Temple's bound by hand for the lowest Pᵉ level of charges −3, −1, +7 with masses 4, 1, 16

Particles 1, 2 and 3 have charges −3, −1, +7 and masses 4, 1, 16, and move in continuous space. With ħ = 1,
H = p₁²/8 + p₂²/2 + p₃²/32 − 21/r₁ − 7/r₂ + 3/r₁₂,
where r₁ and r₂ are measured from particle 3 and p₃ = −p₁ − p₂.
The Pᵉ sector has L = 1 and even parity. It has no s orbitals, so its continuum starts at E∞ = −176.4, the 2p energy of the pair (1, 3), whose reduced mass is 3.2. Enclose its lowest level E₁ with a single exponential, relative to the binding energy B = E∞ − E₁.

Bounds are rounded outwards (lower ones down, upper ones up). Gaps and the final percentages come from the printed numbers.

Removing the recoil. Particle 3's kinetic energy and a share of particle 1's attraction form a hydrogenic problem, with no s wave in this sector, so p₃²/32 − 4.2/r₁ ≥ −16 × 4.2²/8. That leaves an atom with a fixed centre:
H ≥ H′ = p₁²/8 + p₂²/2 − 16.8/r₁ − 7/r₂ + 3/r₁₂ − 35.28

The next level. Removing the positive term 3/r₁₂ lowers the first levels to −182.525 (2p2p), −179.12222… (2p3p), −177.93125 (2p4p) and −177.38 (2p5p). On 2p2p, 2p3p and 2p4p, r₁₂ has the matrix D ≈ [0.71890, −0.25166, −0.10513; −0.25166, 1.7878, −0.53670; −0.10513, −0.53670, 3.2869], and by Cauchy–Schwarz 1/r₁₂ is at least the operator that is D⁻¹ on them and 0 elsewhere (Bazley's projection). Adding 3D⁻¹ to their energies gives [−178.06756, 0.70480, 0.25765; 0.70480, −177.24624, 0.32886; 0.25765, 0.32886, −176.95660], with eigenvalues −178.4751, −177.3147 and −176.4806. 2p5p and the higher states stay put, so, rounding down, E₂ ≥ −177.38. With no level in between, (H − E₁)(H + 177.38) ≥ 0, which is Temple's E₁ ≥ ⟨H⟩ − σ²/(−177.38 − ⟨H⟩) for a state with ⟨H⟩ < −177.38 and variance σ².

An uncorrelated function. Take φ = A exp(−33.6r₁ − r₂), with wⱼ = xⱼ + iyⱼ, A = w₁z₂ − z₁w₂ and θᵢ the angle at particle i:
Hφ/φ ≈ −176.9313 − 4.875/r₂ + 3/r₁₂ − 2.1 cos θ₃.
Here ⟨1/r₂⟩ = 0.5, ⟨1/r₁₂⟩ ≈ 0.49956 and ⟨cos θ₃⟩ = 0, so ⟨H⟩ ≈ −176.9313 − 2.4375 + 1.4987 = −177.8701, which rounds up to −177.870. Also ⟨1/r₁₂²⟩ ≈ 0.33246, ⟨1/r₂²⟩ = 1/3, ⟨1/(r₂r₁₂)⟩ ≈ 0.33252, ⟨cos² θ₃⟩ = 0.2 and ⟨cos θ₃/r₁₂⟩ ≈ 0.0049250. The covariances of 1/r₂, 1/r₁₂ and cos θ₃ are
[0.08333, 0.08274, 0; 0.08274, 0.08290, 0.004925; 0, 0.004925, 0.2000].
Weighted by the coefficients in Hφ/φ, the diagonal gives 1.980 + 0.746 + 0.882 and the cross terms −2.482, so σ² ≈ 1.126. Subtracting 1.126/0.49 gives −180.17 ≤ E₁ ≤ −177.870.

A correlated function. Take φ = A exp(−33.6r₁ − 1.4r₂ − 0.3r₁₂):
Hφ/φ = −177.4975 − 4.025/r₂ + 3.75/r₁₂ − 2.52 cos θ₁ − 0.42 cos θ₂ − 2.94 cos θ₃.
Here ⟨1/r₂⟩ ≈ 0.84962, ⟨1/r₁₂⟩ ≈ 0.84823, ⟨cos θ₁⟩ ≈ 0.041561, ⟨cos θ₂⟩ ≈ 0.99747 and ⟨cos θ₃⟩ ≈ 0.0089060, so ⟨H⟩ ≈ −177.4975 − 3.4197 + 3.1809 − 0.1047 − 0.4189 − 0.0262 = −178.2861, which rounds up to −178.286. The covariances of 1/r₂, 1/r₁₂, cos θ₁, cos θ₂ and cos θ₃ are
[0.24022, 0.23625, 0.014063, −0.0019948, −1.7810e-5; 0.23625, 0.23799, −8.2411e-5, −0.0019779, 0.014063; 0.014063, −8.2411e-5, 0.19981, −1.1773e-4, −0.19904; −0.0019948, −0.0019779, −1.1773e-4, 4.7802e-5, −1.1874e-4; −1.7810e-5, 0.014063, −0.19904, −1.1874e-4, 0.20005].
Weighted by the coefficients in Hφ/φ, the diagonal gives 3.892 + 3.347 + 1.269 + 0.000008 + 1.729 and the cross terms −10.106, so σ² ≈ 0.131. Subtracting 0.131/0.906 gives −178.431 ≤ E₁ ≤ −178.286.

For scale, a separate calculation with 111 Hylleraas terms gives −178.3105118 ≤ E₁ ≤ −178.3105059, whose upper end gives B ≈ 1.91. These are several choices of exp(−αr₁ − βr₂ + γr₁₂), some tuned on a coarse grid:
choice | α, β, γ | E₁ ≤ | σ² | E₁ ≥ | gap/B
hydrogenic | 33.6, 56/17, 0 | −177.269 | 15.2 | none, as ⟨H⟩ > −177.38 | –
tuned for ⟨H⟩ at γ = 0 | 33.6, 1.8, 0 | −178.286 | 2.58 | −181.14 | 1.5
tuned for Temple at γ = 0 | 33.6, 1, 0 | −177.870 | 1.126 | −180.17 | 1.2
tuned for ⟨H⟩ | 33.6, 1.6, −0.3 | −178.309 | 0.160 | −178.482 | 0.091
tuned for Temple | 33.6, 1.4, −0.3 | −178.286 | 0.131 | −178.431 | 0.076
exact cusps | 33.6, 56/17, 1.2 | −177.896 | 57.2 | −289 | 58

One more term, ψ = (1 + t f) A exp(−33.6r₁ − 1.4r₂ − 0.3r₁₂), with t chosen for the lower bound:
f | t | E₁ ≤ | σ² | E₁ ≥ | gap/B
r₁₂ | −0.017 | −178.2899 | 0.123 | −178.426 | 0.071
r₁₂² | −0.0077 | −178.2909 | 0.117 | −178.420 | 0.068
r₁r₂ cos θ₃ | 0.014 | −178.286 | 0.119 | −178.418 | 0.069
r₂² | 0.044 | −178.251 | 0.1415 | −178.414 | 0.085
(r₁₂ − r₂) | −0.013 | −178.286 | 0.127 | −178.427 | 0.074
The table leaves out f = (r₁ − r₂)², r₁r₂, r₁ and r₂, each of which removes under 3% of the lower bound's error. For f = r₂², in Lehmann's form, E₁ ≥ −177.38 + ‖(H + 177.38)ψ‖²/⟨ψ|H + 177.38|ψ⟩ ≈ −177.38 − (0.9518 + 3.518t + 11.37t²)/(0.9062 + 4.061t + 3.560t²), which at t = 0.044 is at least −178.414.

Measured from −178.3105059, that function's upper bound is 3.1% of B higher and its lower bound 5.4% lower, against 220% without repulsion. Bazley's small matrix itself gives E₁ ≥ −178.476, which is 8.7% lower.